Lower bounds from smaller clusters, for charges (+5, −1, −2, −2) of masses (∞, 5, 5, 1) in a plane

Four point charges move in a continuous plane, with H = Σ pᵢ²/2mᵢ + Σᵢ<ⱼ qᵢqⱼ/rᵢⱼ and ħ = 1. Particles 1 to 4 have charges +5, −1, −2, −2 and masses ∞, 5, 5, 1. E is the bottom of the spectrum. Labels such as 12 name groups of particles. Bound E by splitting H.

Bounds are rounded outwards (lower ones down, upper ones up). Gaps, and percentages of them, come from the printed numbers.

If H is split into pieces, E is at least the sum of their ground energies. An attraction −g/r with kinetic energy νk²/2, where the momentum k is conjugate to the separation, has the ground energy −2g²/ν. An isolated pair has ν = 1/mᵢ + 1/mⱼ:
attracting pairs | g | ν | energy alone
12 | 5 | 0.2 | −250
13 | 10 | 0.2 | −1000
14 | 10 | 1 | −200

Drop the repulsions (23, 24, 34) and divide each particle's kinetic energy equally among its attractions. Rounded down, the pairs get ν₁₂ = ν₁₃ = 0.2; ν₁₄ = 1, so E ≥ −2[25/0.2 + 100/0.2 + 100/1] = −1450.0. Letting each k mix in the other particles' momenta was found to gain under 2%.

A triple can also keep part of a repulsion. Each takes a positive part of the kinetic form, which fixes its three ν (rounded here, with their shares of the isolated values; the rest of each is spent in triples that lack that pair). Its energy is at least inf (hφ)/φ for its Hamiltonian h and any φ > 0 (Barta). Here log φ is a polynomial of 255 terms in compactified distances, and Bernstein expansions verify the infimum. With optimized shares:
123: potential −4/r₁₂ − 7.3/r₁₃ + 2/r₂₃, with ν₁₂ = 0.1521 (76%), ν₁₃ = 0.1457 (73%), ν₂₃ = 0.2911 (73%). Its pair 13 alone would have −731.5, and the triple is above −806.68.
124: potential −1/r₁₂ − 3.8/r₁₄ + 2/r₂₄, with ν₁₂ = 0.04770 (24%), ν₁₄ = 0.48404 (48%), ν₂₄ = 0.49547 (41%). Its pair 14 alone would have −59.66, and the triple is above −60.21.
134: potential −2.7/r₁₃ − 6.2/r₁₄ + 4/r₃₄, with ν₁₃ = 0.05432 (27%), ν₁₄ = 0.51420 (51%), ν₃₄ = 0.54964 (46%). Its pair 13 alone would have −268.4, and the triple is above −292.44.
So E ≥ −806.68 − 60.21 − 292.44 ≥ −1159.4.

From above, 200 correlated Gaussians give E ≤ −1152.4, in ball arithmetic. Relative to that energy:
pieces | E ≥ | gap | seconds
pairs, equal shares | −1450.0 | 26% | –
triples | −1159.4 | 0.61% | 62
Thus −1159.4 ≤ E ≤ −1152.4, from the row for triples. Triples close 98% of the gap that pairs leave.

The rest is uncertified. The triples' own trial energies add up to −1154.1, so up to about 76% of their gap comes from bounding them, and the rest from the splitting. With the repulsions dropped, the best triples would give about −1450. In the Gaussian state the repulsion is 114 (23), 32.6 (24) and 75.2 (34), or 75% of the pairs' gap of 297.6. Each triple's mean in that state exceeds its bound. The last column is the loss, relative to |E|, of the best splitting without that triple and its copies.
triple | mean | excess, over all copies | loss without it
123 | −803.92 | 2.76 | 12%
124 | −58.60 | 1.61 | 3.1%
134 | −289.93 | 2.51 | 9.0%

The relaxations' optimal ⟨1/r⟩, beside the Gaussian state's:
pairs | coupling | triples' optimum | Gaussians
12 | −5 | 73 | 72.8
13 | −10 | 200 | 196
14 | −10 | 20 | 19.9
23 | +2 | 57 | 57.2
24 | +2 | 15 | 16.3
34 | +4 | 18 | 18.8